Partition function of an Ising spin glass on a prism over a 5-gon

Spins σ = ±1 on sites a to j have H = −ΣJσσ′ over 15 bonds.
J = 1: ab, af, bc, cd, ch, de, di, fg, fj, ij
J = −1: ae, bg, ej, gh, hi
Bound ln Z at kT = 2.

Bounds are rounded outwards (lower ones down, upper ones up), and the gaps between them come from the printed numbers.

As a trial state, keep only the tree ae, bc, ch, de, ej, fg, fj, gh, hi. Correlations multiply along it, with t = tanh(1/2) = 0.4621, so the other bonds' J⟨σσ⟩ are: ab via ejfghc, −t⁷; af via ej, t³; bg via ch, t³; cd via hgfje, t⁶; di via ejfgh, −t⁶; ij via hgf, t⁴. Gibbs–Bogoliubov adds (2t³ + t⁴ − t⁷)/T to 10 ln 2 + 9 ln cosh(1/2), so ln Z ≥ 8.131. Retuning the tree's correlations gives 8.188, with gh moving most, to −0.63.

If a random tree contains each bond with probability ρ, then H is the mean of tree models with couplings J/ρ, and convexity bounds ln Z from above. With the two trees
ae, bc, bg, ch, de, ej, fg, fj, ij
ab, ae, af, bc, cd, di, ej, gh, hi
equally likely, ln Z ≤ 10 ln 2 + 6 ln cosh(1) + 3 ln cosh(1/2) ≤ 9.895. Over all 1,805 spanning trees, ρ is the effective resistance: 11/19 on af, bg, ch, di, ej; 58/95 on ab, ae, bc, cd, de, fg, fj, gh, hi, ij. That gives 9.752.

Any n sites can hold Σρ ≤ n − 1, and within that limit the best ρ evens out |J|/ρ. The densest part is the whole graph, with Σ|J| = 15 for nine tree bonds. So ln Z ≤ 10 ln 2 + 9 ln cosh(5/6) ≤ 9.751, whatever the signs.

Splitting Z by the relative signs of some spins merges them into one, which feels the sum of their fields. Each line bounds one branch's ln Z with its own best ρ, after any constant ΣJσσ′/T among the merged spins.
a = g: field −e + 2f − h; 9 ln 2 + ln cosh(1) + 6 ln cosh(5/6) + ln cosh(1/2) ≤ 8.6714
a = −g: field 2b − e + h; 9 ln 2 + ln cosh(1) + 6 ln cosh(5/6) + ln cosh(1/2) ≤ 8.6714
a = g = c: field b + d − e + 2f; 8 ln 2 + ln cosh(1) + 4 ln cosh(7/8) + 2 ln cosh(1/2) ≤ 7.588
a = g = −c: field −b − d − e + 2f − 2h; 8 ln 2 + 6 ln cosh(1) + ln cosh(1/2) ≤ 8.268
a = −g = c: field 3b + d − e + 2h; 8 ln 2 + ln cosh(3/2) + ln cosh(1) + 4 ln cosh(7/8) + ln cosh(1/2) ≤ 8.323
a = −g = −c: field b − d − e; 8 ln 2 + 4 ln cosh(3/4) + 3 ln cosh(1/2) ≤ 6.939
a = g = c = e: field b + 2d + 2f − j; −1/2 + 7 ln 2 + 4 ln cosh(1) + 2 ln cosh(1/2) ≤ 6.328
a = g = c = −e: field b + 2f + j; 1/2 + 7 ln 2 + 2 ln cosh(1) + 4 ln cosh(1/2) ≤ 6.701
a = g = −c = e: field −b + 2f − 2h − j; −1/2 + 7 ln 2 + 4 ln cosh(1) + 2 ln cosh(1/2) ≤ 6.328
a = g = −c = −e: field −b − 2d + 2f − 2h + j; 1/2 + 7 ln 2 + 5 ln cosh(11/10) + ln cosh(1/2) ≤ 8.032
a = −g = c = e: field 3b + 2d + 2h − j; −1/2 + 7 ln 2 + ln cosh(3/2) + 4 ln cosh(1) + ln cosh(1/2) ≤ 7.063
a = −g = c = −e: field 3b + 2h + j; 1/2 + 7 ln 2 + ln cosh(3/2) + ln cosh(1) + 2 ln cosh(3/4) + 2 ln cosh(1/2) ≤ 7.399
a = −g = −c = e: field b − j; −1/2 + 7 ln 2 + 6 ln cosh(1/2) ≤ 5.073
a = −g = −c = −e: field b − 2d + j; 1/2 + 7 ln 2 + ln cosh(1) + 2 ln cosh(3/4) + 3 ln cosh(1/2) ≤ 6.663
The table sums Z over these branches and those of further splits, giving each its own retuned tree for the lower bound. The spins are picked greedily for the upper bound, in an untimed search. Gaps are relative to ln Z − 10 ln 2, which by enumeration is 1.733.
spins merged | ln Z ≥ | ln Z ≤ | gap | time
ag | 8.359 | 9.365 | 58% | 0.08 s
agc | 8.482 | 9.308 | 48% | 0.1 s
agce | 8.576 | 9.078 | 29% | 0.2 s
agcei | 8.659 | 8.707 | 2.8% | 0.1 s
agceif | 8.663 | 8.664 | 0.058% | 0.06 s

Of five rings of 4 bonds, abgf, cdih and deji are frustrated; of two rings of 5 bonds, abcde is frustrated. Enumeration gives the levels −11 (×2), −9 (×16), −7 (×48), −5 (×90), … and ln Z = 8.664. Bethe's choice ρ = 1 gives 8.733, which the bounds already show to be too high. At other temperatures, without branching, ln Z is bounded as follows.
T | tree ≥ | exact | reweighted ≤
8 | 7.00 | 7.05 | 7.13
4 | 7.21 | 7.39 | 7.70
1 | 12.31 | 12.67 | 16.01
1/2 | 22.78 | 22.84 | 30.71